Choosing moments to bound the energy of a seven-site cluster with 17 bonds in the Hubbard model

The seven sites have one orbital each, and the 17 bonds are 1–2–…–7, 1–3, 1–5, 1–6, 1–7, 2–6, 2–7, 3–5, 3–7, 4–6, 4–7 and 5–7. The Hamiltonian is H = −t Σ hᵢⱼ + U Σ nᵢ↑nᵢ↓, where hᵢⱼ = Σσ (c†ᵢσ cⱼσ + h.c.) hops along a bond. Here t = 1 and U = 6, so energies are in units of t.

E₀ is the lowest energy of this finite lattice model with five electrons. Which of nine families of constraints raise a lower bound on it most cheaply?

Bounds are rounded outwards (lower ones down, upper ones up). Unless stated otherwise, gaps and percentages come from the printed numbers.

The one-electron levels are −4.923, −0.618, 0, 0.438, 1.241, 1.618 and 2.244, so five free electrons leave an open shell, with one in the orbital at 0, at a total of −11.08. With the interaction, the best determinant found gives E₀ ≤ −7.41180, and a Lanczos vector of spin 1/2 over 735 determinants gives E₀ ≤ −8.23709. Their difference, 0.82529, serves as the correlation energy.

A ground state chosen with total Sᶻ = ½ makes the matrix ⟨A†B⟩ positive semidefinite for A, B in any list of operators, and has ⟨A†(Σnᵢ − 5)⟩ = ⟨A†(Sᶻ − ½)⟩ = 0, so the least ⟨H⟩ under these conditions is a lower bound. The first list has 1, cᵢσ, nᵢ, nᵢ↑nᵢ↓, cᵢ↑cᵢ↓, the spins Sᵢ and their adjoints. Operators that lead to an impossible sector are set to annihilate the state. Averaging over the four permutations of the sites that preserve H leaves 133 unknown moments, and the bound is −11.08150, which up to rounding is no better than dropping the interaction. No state has the optimal moments found. They make site 2 empty, single and double with probabilities p₀ = 0.067, p₁ = 0.933 and p₂ = 0.000, for which Cauchy–Schwarz limits √(⟨h₁₂⟩² + ⟨h₂₃⟩² + ⟨h₂₆⟩² + ⟨h₂₇⟩²) to √(8p₁)(√p₀ + √p₂) = 0.71, yet they have √(1.399² + 0.493² + 0.493² + 0.576²) = 1.67.

At site 2 the equations of motion are
  [c₂↑, H] = −c₁↑ − c₃↑ − c₆↑ − c₇↑ + 6n₂↓c₂↑,
  [n₂↓c₂↑, H] = 6n₂↓c₂↑ − (n₂↓c₁↑ − S⁻₂c₁↓ + c†₁↓c₂↑c₂↓) − (n₂↓c₃↑ − S⁻₂c₃↓ + c†₃↓c₂↑c₂↓) − (n₂↓c₆↑ − S⁻₂c₆↓ + c†₆↓c₂↑c₂↓) − (n₂↓c₇↑ − S⁻₂c₇↓ + c†₇↓c₂↑c₂↓).
They suggest some of these nine candidates, each taken together with adjoints, spin-rotated images and i ↔ j:
- Hubbard operators: nᵢ↓cᵢ↑ on the 7 sites
- bond hops: c†ᵢσ cⱼσ′ on the 17 bonds
- spin-dressed electrons: Sᶻᵢcⱼ↑ + S⁻ᵢcⱼ↓ on the 17 bonds
- charge-dressed electrons: nᵢcⱼ↑ on the 17 bonds
- exchange operators: Sᵢ·Sⱼ on the 17 bonds
- spin-dressed Hubbard operators: Sᶻᵢ(nⱼ↓ − ½)cⱼ↑ + S⁻ᵢ(nⱼ↑ − ½)cⱼ↓ on the 17 bonds
- distant spin dressings: Sᶻᵢcₖ↑ + S⁻ᵢcₖ↓ on the 4 pairs i, k two bonds apart
- distant pair dressings: c†ₖ↓cᵢ↑cᵢ↓ on the 4 pairs i, k two bonds apart
- three-site density matrices: ρ ⪰ 0 on the 33 connected triples

Each round tries every candidate left. The table gives the share of the remaining gap that it closes, and in brackets the moments that it adds. Of those that close at least 2% and a third of the round's largest share, the best per added moment is kept. A row ends when its family is kept. We stop after six rounds. Figures for sets whose bounds aren't printed use unrounded values.

candidate | round 1 | round 2 | round 3 | round 4 | round 5 | round 6
Hubbard operators | 66% (54)
bond hops | 53% (497) | 28% (471) | 15% (444) | 9% (314) | 5% (244) | 7% (242)
spin-dressed electrons | 0% (478) | 75% (516) | 69% (633)
charge-dressed electrons | 12% (412) | 24% (420) | 39% (546) | 46% (704)
exchange operators | 0% (113) | 0% (113) | 0.3% (112) | 2% (57) | 1% (57) | 2% (57)
spin-dressed Hubbard operators | 0.1% (538) | 16% (516) | 30% (681) | 51% (838) | 47% (1237) | 47% (1339)
distant spin dressings | 0% (65) | 63% (81)
distant pair dressings | 10% (54) | 28% (76) | 15% (102) | 16% (205) | 37% (289)
three-site density matrices | 45% (1881) | 66% (1827) | 43% (1783) | 37% (1400) | 28% (1155) | 27% (1073)

round | added | moments | largest block | seconds for the kept set | E₀ ≥ | gap/correlation energy
1 | Hubbard operators | 187 | 11 | 0.06 | −9.19160 | 116%
2 | distant spin dressings | 268 | 12 | 0.2 | −8.59489 | 43%
3 | spin-dressed electrons | 901 | 25 | 1 | −8.34739 | 13%
4 | charge-dressed electrons | 1605 | 37 | 4.8 | −8.29693 | 7.3%
5 | distant pair dressings | 1894 | 41 | 6.5 | −8.27476 | 4.6%
6 | spin-dressed Hubbard operators | 3233 | 54 | 21 | −8.25724 | 2.4%

The spin-dressed electrons work together with the Hubbard operators: they raise the bound by under 0.001 in round 1, but by 0.713 in round 2. Once the distant spin dressings are in, the gain from three-site density matrices falls from 0.628 to 0.154. Leaving one family out of the final set multiplies its gap by 80 (Hubbard operators), 3.6 (distant spin dressings), 5.6 (spin-dressed electrons), 2.3 (charge-dressed electrons), 1.58 (distant pair dressings) and 1.87 (spin-dressed Hubbard operators).

Here are some uncertified moments of the optima found, beside the symmetry-averaged trial state's. Spin correlations are left out where the energy needn't fix them yet.

moment | round 1 | round 2 | round 6 | trial state
⟨n₁⟩ | 0.684 | 0.698 | 0.707 | 0.705
⟨n₂⟩ | 0.760 | 0.759 | 0.798 | 0.802
⟨n₃⟩ | 0.802 | 0.791 | 0.767 | 0.765
⟨n₇⟩ | 0.508 | 0.504 | 0.457 | 0.456
⟨n₁↑n₁↓⟩ | 0.022 | 0.030 | 0.035 | 0.035
⟨n₂↑n₂↓⟩ | 0.018 | 0.033 | 0.042 | 0.043
⟨n₃↑n₃↓⟩ | 0.024 | 0.033 | 0.035 | 0.035
⟨n₇↑n₇↓⟩ | 0.022 | 0.023 | 0.024 | 0.024
⟨h₁₂⟩ | 0.813 | 1.010 | 1.011 | 1.028
⟨h₁₃⟩ | 0.541 | 0.489 | 0.525 | 0.531
⟨h₁₅⟩ | 0.552 | 0.359 | 0.105 | 0.070
⟨h₁₇⟩ | 0.557 | 0.602 | 0.714 | 0.721
⟨h₂₃⟩ | 0.490 | 0.434 | 0.422 | 0.417
⟨h₂₇⟩ | 0.679 | 0.582 | 0.556 | 0.552
⟨h₃₇⟩ | 0.663 | 0.727 | 0.647 | 0.644
⟨S₁·S₂⟩ | – | – | −0.314 | −0.326
⟨S₁·S₃⟩ | – | – | −0.053 | −0.050
⟨S₁·S₅⟩ | – | – | −0.053 | −0.048
⟨S₁·S₇⟩ | – | – | −0.065 | −0.066
⟨S₂·S₃⟩ | – | – | −0.025 | −0.019
⟨S₂·S₇⟩ | – | – | −0.033 | −0.031

With the multipliers checked in interval arithmetic, the families kept give −8.25724 ≤ E₀ ≤ −8.23709. For other values of U, here is the bracket with the first list and Hubbard operators, and the share of it that one more family closes. Families that would need 1800 moments or more in the original model are left out.

U | −8 | −2 | 1 | 2 | 4 | 8 | 16
E₀ ≤ | −22.155 | −13.070 | −10.332 | −9.727 | −8.840 | −7.805 | −6.881
E₀ ≥ | −23.785 | −13.612 | −10.426 | −10.027 | −9.535 | −8.921 | −8.221
bond hops | 4% | 25% | 39% | 32% | 30% | 26% | 22%
spin-dressed electrons | 8% | 16% | 69% | 73% | 75% | 74% | 70%
charge-dressed electrons | 26% | 35% | 50% | 36% | 27% | 23% | 21%
exchange operators | 0% | 0% | 0% | 0% | 0% | 0% | 0%
spin-dressed Hubbard operators | 3% | 8% | 17% | 18% | 15% | 18% | 29%
distant spin dressings | 19% | 38% | 68% | 66% | 63% | 63% | 68%
distant pair dressings | 27% | 37% | 42% | 40% | 32% | 26% | 22%